Lowest level of an undecomino with free and repulsive walls

· · A · ·
· · B C D
E F G H ·
I J K · ·

In the union of these 11 unit squares, a particle has the energy ∫|∇ψ|² + ∮αψ², so that ∂ψ/∂n + αψ = 0 on the boundary. Here α = 5 along the top of EF and the right of A; and α = 0 (free, or Neumann) on every other wall. Bound the lowest eigenvalue λ, in the continuum. Which shared edges matter most to the lower bound?

Bounds are rounded outwards (lower ones down, upper ones up). Gaps and losses come from the printed bounds.

A constant ψ gives λ ≤ (5×3)/11 = 15/11. Along a straight run of squares, the energy per unit probability is at least the lowest level of an interval with the same length and end coefficients.

direction | runs | length | α at the ends | level ≥
along x | A | 1 | 0, 5 | 1.726
along x | BCD, IJK | 3 | 0, 0 | 0
along x | EFGH | 4 | 0, 0 | 0
along y | ABGK | 4 | 0, 0 | 0
along y | CH | 2 | 0, 0 | 0
along y | D | 1 | 0, 0 | 0
along y | EI, FJ | 2 | 0, 5 | 0.510

No square's two runs are cheaper than B's, so slicing gives only λ ≥ 0.

From above, try a piecewise bilinear ψ with these corner values:

 ·  ·  4  0  ·  ·
 ·  ·  5  4 14 16
 1  1  4 10 13 16
 6  7  9 11 13  ·
 8  9 10 11  ·  ·

Summed over A to K, ∫|∇ψ|² = (84 + 124 + 340 + 40 + 184 + 220 + 166 + 40 + 30 + 28 + 16)/6 = 212 and ∫ψ² = (420 + 1240 + 3940 + 7852 + 598 + 1102 + 2680 + 4990 + 2040 + 2770 + 3790)/36 = 5237/6. The integral of ψ² is 40/3 where α = 5. So λ ≤ 1672/5237 ≤ 0.3193.

Hersch's method gives each shared edge its own number p, and adds p∫ψ² over that edge to the energy on one side and −p∫ψ² on the other, which changes nothing in total. Each square then separates into intervals with these Robin coefficients at their ends (α at walls), and λ is at least the lowest square's level. The table gives each interval's two coefficients and its ground state, with rounded constants and coordinates measured within the square, and adds up the exact levels, each rounded down.

square | x ends: ground state | y ends: ground state | level ≥
A | (0, 5): cos(1.31x) | (−1.04, 0): cosh(1.23(1−y)) | 1.726 − 1.521 = 0.205
B | (0, −0.53): cosh(0.799x) | (0.07, 1.04): cos(0.922y − 0.076) | −0.639 + 0.849 = 0.210
C | (0.53, −0.23): cos(0.402x − 0.92) | (0.05, 0): cos(0.222(1−y)) | 0.161 + 0.049 = 0.210
D | (0.23, 0): cos(0.462(1−x)) | (0, 0): 1 | 0.213
E | (0, −0.29): cosh(0.566x) | (−0.61, 5): sin(0.729(1−y) + 0.14) | −0.321 + 0.532 = 0.211
F | (0.29, −0.85): cosh(0.989x + 0.30) | (−0.29, 5): sin(1.10(1−y) + 0.22) | −0.979 + 1.201 = 0.222
G | (0.85, −0.29): sin(0.513x + 0.54) | (0.02, −0.07): cosh(0.229y + 0.088) | 0.263 − 0.053 = 0.210
H | (0.29, 0): cos(0.514(1−x)) | (0, −0.05): cosh(0.225y) | 0.264 − 0.051 = 0.213
I | (0, −0.27): cosh(0.544x) | (0, 0.61): cos(0.710y) | −0.297 + 0.503 = 0.206
J | (0.27, −0.25): sinh(0.217x + 1.1) | (0, 0.29): cos(0.514y) | −0.048 + 0.264 = 0.216
K | (0.25, 0): cos(0.480(1−x)) | (0, −0.02): cosh(0.142y) | 0.230 − 0.021 = 0.209

Hence λ ≥ 0.205, set by A. Subdividing tightens this. Each row below uses the optimal p on its grid for the lower bound, and Rayleigh–Ritz with piecewise biquadratic functions for the upper one. Graded parts grow as 1:3:5:… from both ends.

parts per side | numbers p | functions | lower | upper | gap/upper | time
1 | 13 | 63 | 0.212 | 0.271 | 22% | 8 ms
2 equal | 70 | 213 | 0.232 | 0.261 | 11% | 20 ms
4 graded | 316 | 777 | 0.2470 | 0.2553 | 3.3% | 40 ms
8 graded | 1336 | 2961 | 0.2520 | 0.2543 | 0.90% | 0.1 s
16 graded | 5488 | 11553 | 0.25353 | 0.25411 | 0.23% | 0.8 s

The undivided squares give 0.2123 with optimal p. Here one edge at a time is held at p = 0, a plain Neumann cut, and the others are re-optimized.

edge | size of its best p | λ ≥ | loss
C–D | 0.23 | 0 | 0.2123
A–B | 1.04 | 0.1240 | 0.0883
B–C | 0.53 | 0.1503 | 0.0620
F–G | 0.86 | 0.1659 | 0.0464
G–H | 0.29 | 0.1822 | 0.0301
E–I | 0.61 | 0.1881 | 0.0242
J–K | 0.25 | 0.2003 | 0.0120
I–J | 0.27 | 0.2038 | 0.0085
F–J | 0.29 | 0.2061 | 0.0062
C–H | 0.05 | 0.2109 | 0.0014
E–F | 0.29 | 0.2109 | 0.0014
B–G | 0.07 | 0.2113 | 0.0010
G–K | 0.02 | 0.2122 | 0.0001

The largest p, 1.04 at A–B, isn't the most needed: its two squares hold 8.2% of the best trial state, and those of C–D hold 42%.